The first gap of a non-separable two-dimensional optical lattice, without searching the zone

An atom in the infinite continuum has H = −(∂x² + 0.75∂y²) + V, of period 2π in each coordinate, with

V = −C₁ − C₂ − 0.6 C₃ − 0.4 C₄
C₁ = cos x
C₂ = cos y
C₃ = cos 2x
C₄ = cos x cos y

All quantities are dimensionless, and Eₙ(k) is the nth Bloch level. Bound Δ = min E₂(k) − max E₁(k).

Bounds are rounded outwards (lower ones down, upper ones up). Percentages and bounds on Δ come from the printed numbers.

First compare with separable potentials. For factors in [−1, 1], a product falls short of 1 by at most the sum of their shortfalls, and is at most the mean of their squares. Both bounds are exact at the origin:

−1 + cos x + cos y ≤ C₄ ≤ 1/2 + (1/4) cos 2x + (1/4) cos 2y
V ≥ V₋ = −0.2 − cos x − 0.7 cos 2x − cos y − 0.1 cos 2y
V ≤ V₊ = 0.4 − 1.4 cos x − 0.6 cos 2x − 1.4 cos y

Their bands are sums of one-dimensional bands, whose edges are periodic or antiperiodic levels. Leaving out the constants:

axis | V₋: band 1 starts above | V₋: band 2 starts above | V₊: band 1 ends below
x | −0.565 | 0.705 | −0.818
y | −0.471 | 0.501 | −0.723

So E₁ ≤ 0.4 − 0.818 − 0.723 = −1.141 and, exciting along y, E₂ ≥ −0.2 − 0.565 + 0.501 = −0.264. That proves Δ ≥ 0.877.

Next put walls at x, y = ±π. Every Bloch state is allowed by free (Neumann) walls, and every state within hard (Dirichlet) walls obeys any Bloch condition. So at all k, E₂ is at least the second free level N₂, and E₁ at most the first hard level D₁. The box's states separate by parity. Term by term, V ≥ v = −(1×1 + 1×1 + 0.6×1 + 0.4×1) = −3.

The factor cosⁿ(x/2) vanishes on the walls, and has ⟨−∂x²⟩ = n²/(8n − 4) and ⟨cos hx⟩ = n!²/[(n − h)!(n + h)!]. The product with n = 4 and 3 has kinetic energy 4/7 + 27/80, and ⟨C₁⟩ = 4/5, ⟨C₂⟩ = 3/4, ⟨C₃⟩ = 2/5 and ⟨C₄⟩ = 3/5. So D₁ ≤ −1.121.

N₂ is the least of the second all-even free level and the other parities' lowest ones.

In large bases of sines and cosines, Ritz's method and a Schur complement, with V ≥ −3 on the omitted functions, give:

walls | first function | its energy | lowest level | second level
free | 1 | 0 | [−1.183, −1.182] | [0.647, 0.648]
free | sin(y/2) | 0.6875 | [−0.07041, −0.07040] | –
free | sin(x/2) | 0.75 | [0.320, 0.321] | –
free | sin(x/2) sin(y/2) | 1.3375 | [1.154, 1.155] | –
hard | cos(x/2) cos(y/2) | −0.6625 | [−1.16579, −1.16578] | –

So N₂ ≥ −0.07041, from the sin(y/2) level, D₁ ≤ −1.16578, and Δ ≥ 1.09537. Conversely, E₂ ≤ −0.07040 at k = (0, 1/2) and E₁ ≥ −1.16579 at (1/2, 1/2), so Δ ≤ 1.09539. Reflected in the walls, a box's states are Bloch states, and here the walls lose nothing within the precision. Smaller bases, with at least one function for each level, fall short of that upper bound on Δ as follows.

kinetic energy up to | free functions | N₂ ≥ | D₁ ≤ | Δ ≥ | relative shortfall | time
1 | 7 | −1.96 | −0.66 | −1.30 | 219% | 9 ms
2.5 | 13 | −0.86 | −1.08 | 0.22 | 80% | 23 ms
5 | 24 | −0.114 | −1.129 | 1.015 | 7.3% | 10 ms
10 | 44 | −0.0713 | −1.1641 | 1.0928 | 0.24% | 12 ms
20 | 82 | −0.07041 | −1.16574 | 1.09533 | 0.0055% | 11 ms

Moving one pair of walls to 0 and 2π gives N₂ ≥ −1.172 and D₁ ≤ 0.337 for x; N₂ ≥ −1.177 and D₁ ≤ −0.052 for y. Each of these fails to separate the bands.